Anticommuting sets for seven Pauli strings on four qubits

Each site has a spin ½ with Pauli matrices X, Y, Z, and a string is a product of these. Enclose the lowest eigenvalue E₀ of
  (a) H = X₂ − X₁Z₃ + Y₁Y₃ + X₂Z₃ + Z₂Z₃ + X₁Y₂Z₄ + Z₁X₃X₄
  (b) H = 2X₂ + 3X₁Z₃ + 2Y₁Y₃ − 3X₂Z₃ − 3Z₂Z₃ − 3X₁Y₂Z₄ − 2Z₁X₃X₄
  (c) H = 2X₂ + X₁Z₃ − Y₁Y₃ + 2X₂Z₃ − 2Z₂Z₃ − X₁Y₂Z₄ + Z₁X₃X₄

Bounds are rounded outwards (lower ones down, upper ones up). Percentages come from the rounded numbers as printed.

(a) Giving each term its own lowest eigenvalue, E₀ ≥ −7. These terms anticommute:
  X₂ with Z₂Z₃, X₁Y₂Z₄
  Y₁Y₃ with X₂Z₃, Z₂Z₃, X₁Y₂Z₄
  X₂Z₃ with Z₂Z₃, X₁Y₂Z₄, Z₁X₃X₄
  Z₂Z₃ with X₁Y₂Z₄, Z₁X₃X₄
A sum Σ aP of mutually anticommuting strings squares to Σ a², so it is at least −√(Σ a²). Splitting the terms into such groups,
  X₂Z₃ + Z₂Z₃ + Y₁Y₃ + X₁Y₂Z₄ ≥ −√(1 + 1 + 1 + 1) = −2
  X₂ − X₁Z₃ + Z₁X₃X₄ ≥ −3 (term by term)
and E₀ ≥ −5.

Putting a = ⟨P⟩ gives Σ⟨P⟩² ≤ 1 on any such set. These inequalities can be added with weights, even where the sets overlap. The weighted sets
  5 × {X₁Z₃}
  6 × {X₂Z₃, Z₂Z₃, Z₁X₃X₄}
  6 × {X₂, Z₂Z₃, X₁Y₂Z₄}
  7 × {Y₁Y₃, X₂Z₃, Z₂Z₃, X₁Y₂Z₄}
add up to 6⟨X₂⟩² + 5⟨X₁Z₃⟩² + 7⟨Y₁Y₃⟩² + 13⟨X₂Z₃⟩² + 19⟨Z₂Z₃⟩² + 13⟨X₁Y₂Z₄⟩² + 6⟨Z₁X₃X₄⟩² ≤ 24. By Cauchy–Schwarz, with each squared coupling divided by its coefficient in that sum,
  ⟨H⟩² ≤ 24·(1/6 + 1/5 + 1/7 + 1/13 + 1/19 + 1/13 + 1/6) = 183136/8645,
so E₀ ≥ −4.6027.

For an upper bound, start from the state with X₂ = Y₁Y₃ = Z₁X₃X₄ = −1, X₁Z₃ = 1. With c = cos θ and s = sin θ, U = exp(iθG/2) has U†PU = cP + i·sPG if P anticommutes with G. Apply U in turn for
  G = X₁Z₂Z₄, c₁ = 15/17, s₁ = −8/17
  G = Z₁X₂Y₃X₄, c₂ = 12/13, s₂ = 5/13
  G = Z₁Z₂Y₃X₄, c₃ = 24/25, s₃ = 7/25
Only products of the fixed strings have nonzero means in the starting state, so ⟨X₂⟩ = −c₁c₃ = −72/85, ⟨X₁Z₃⟩ = 1, ⟨Y₁Y₃⟩ = −c₁c₂c₃ = −864/1105, ⟨X₂Z₃⟩ = −s₂ = −5/13, ⟨Z₂Z₃⟩ = −c₂s₃ = −84/325, ⟨X₁Y₂Z₄⟩ = s₁c₂c₃ = −2304/5525, ⟨Z₁X₃X₄⟩ = −c₂c₃ = −288/325. This gives ⟨H⟩ = −72/85 − 1 − 864/1105 − 5/13 − 84/325 − 2304/5525 − 288/325 ≤ −4.5752.

Hence −4.6027 ≤ E₀ ≤ −4.5752, a gap of 0.60% of the trial energy's depth below the spectrum's mean (at 0). Numerically (uncertified) E₀ ≈ −4.5915, so the upper bound has 59% of the slack. In the numerical ground state the sets have Σ⟨P⟩² ≈ 1.00, 0.99, 0.99, 1.00. Equality in the bound would need, among other things, ⟨X₁Z₃⟩ ≈ 1.04, where that state has 1.00.

(b) Term by term, E₀ ≥ −18. Grouping the terms,
  −3X₂Z₃ − 3Z₂Z₃ + 2Y₁Y₃ − 3X₁Y₂Z₄ ≥ −√(9 + 9 + 4 + 9) = −√31
  2X₂ + 3X₁Z₃ − 2Z₁X₃X₄ ≥ −7 (term by term)
and E₀ ≥ −7 − √31 ≥ −12.5678.

The weighted sets
  6 × {X₁Z₃}
  5 × {X₂Z₃, Z₂Z₃, Z₁X₃X₄}
  5 × {X₂, Z₂Z₃, X₁Y₂Z₄}
  7 × {Y₁Y₃, X₂Z₃, Z₂Z₃, X₁Y₂Z₄}
add up to 5⟨X₂⟩² + 6⟨X₁Z₃⟩² + 7⟨Y₁Y₃⟩² + 12⟨X₂Z₃⟩² + 17⟨Z₂Z₃⟩² + 12⟨X₁Y₂Z₄⟩² + 5⟨Z₁X₃X₄⟩² ≤ 23. By Cauchy–Schwarz,
  ⟨H⟩² ≤ 23·(4/5 + 9/6 + 4/7 + 9/12 + 9/17 + 9/12 + 4/5) = 78016/595,
so E₀ ≥ −11.4508.

For an upper bound, take these blocks side by side (unnormalized, with Z = 1 on ↑):
  |↑↑⟩ + 3|↑↓⟩ − |↓↑⟩ + 3|↓↓⟩ on sites 1 and 3, with ⟨X₁⟩ = 4/5, ⟨Z₃⟩ = −4/5, ⟨X₁Z₃⟩ = −1, ⟨Y₁Y₃⟩ = −3/5, ⟨Z₁X₃⟩ = 3/5
  (3 + i)|↑↑⟩ + (3 − i)|↑↓⟩ − 5|↓↑⟩ + (−5 − i)|↓↓⟩ on sites 2 and 4, with ⟨X₂⟩ = −58/71, ⟨Z₂⟩ = −31/71, ⟨X₄⟩ = 66/71, ⟨Y₂Z₄⟩ = 26/71
A term's mean is the product of its parts' means in the blocks. This gives ⟨H⟩ = 2·(−58/71) + 3·(−1) + 2·(−3/5) − 3·(−58/71)·(−4/5) − 3·(−31/71)·(−4/5) − 3·(4/5)·(26/71) − 2·(3/5)·(66/71) = −3847/355 ≤ −10.8366.

Hence −11.4508 ≤ E₀ ≤ −10.8366, a gap of 5.7% of the trial energy's depth below the spectrum's mean (at 0). Numerically E₀ ≈ −11.3859, so the upper bound has 89% of the slack. In the ground state the sets have Σ⟨P⟩² ≈ 1.00, 0.98, 0.98, 1.00. Equality in the bound would need, among other things, ⟨X₂Z₃⟩ ≈ 0.50, ⟨X₁Y₂Z₄⟩ ≈ 0.50 and ⟨X₂⟩ ≈ −0.80, where that state has 0.48, 0.48 and −0.79.

(c) Term by term, E₀ ≥ −10. Grouping the terms,
  2X₂Z₃ − 2Z₂Z₃ − Y₁Y₃ − X₁Y₂Z₄ ≥ −√(4 + 4 + 1 + 1) = −√10
  2X₂ + X₁Z₃ + Z₁X₃X₄ ≥ −4 (term by term)
and E₀ ≥ −4 − √10 ≥ −7.1623.

The weighted sets
  2 × {X₁Z₃}
  3 × {X₂Z₃, Z₂Z₃, Z₁X₃X₄}
  4 × {X₂, Z₂Z₃, X₁Y₂Z₄}
  3 × {Y₁Y₃, X₂Z₃, Z₂Z₃, X₁Y₂Z₄}
add up to 4⟨X₂⟩² + 2⟨X₁Z₃⟩² + 3⟨Y₁Y₃⟩² + 6⟨X₂Z₃⟩² + 10⟨Z₂Z₃⟩² + 7⟨X₁Y₂Z₄⟩² + 3⟨Z₁X₃X₄⟩² ≤ 12. By Cauchy–Schwarz,
  ⟨H⟩² ≤ 12·(4/4 + 1/2 + 1/3 + 4/6 + 4/10 + 1/7 + 1/3) = 1418/35,
so E₀ ≥ −6.3651.

For an upper bound, take these blocks side by side:
  7|↑↑↑⟩ − 2|↑↑↓⟩ − 5|↑↓↑⟩ + 3|↑↓↓⟩ − 7|↓↑↑⟩ − 2|↓↑↓⟩ + 5|↓↓↑⟩ + 3|↓↓↓⟩ on sites 1, 2 and 3, with ⟨X₂⟩ = −82/87, ⟨X₁Y₂⟩ = 0, ⟨X₁Z₃⟩ = −1, ⟨Y₁Y₃⟩ = 2/3, ⟨Z₁X₃⟩ = ⟨X₂Z₃⟩ = −2/3, ⟨Z₂Z₃⟩ = 1/3
  |↑⟩ + |↓⟩ on site 4, with ⟨X₄⟩ = 1, ⟨Z₄⟩ = 0
This gives ⟨H⟩ = 2·(−82/87) − 1 − 2/3 + 2·(−2/3) − 2·(1/3) − 2/3 = −541/87 ≤ −6.2183.

Hence −6.3651 ≤ E₀ ≤ −6.2183, a gap of 2.4% of the trial energy's depth below the spectrum's mean (at 0). Numerically E₀ ≈ −6.3420, so the upper bound has 84% of the slack. In the ground state the sets have Σ⟨P⟩² ≈ 1.00, 0.99, 1.00, 1.00. Equality in the bound would need, among other things, ⟨X₂⟩ ≈ −0.94 and ⟨X₁Y₂Z₄⟩ ≈ 0.27, where that state has −0.90 and 0.23.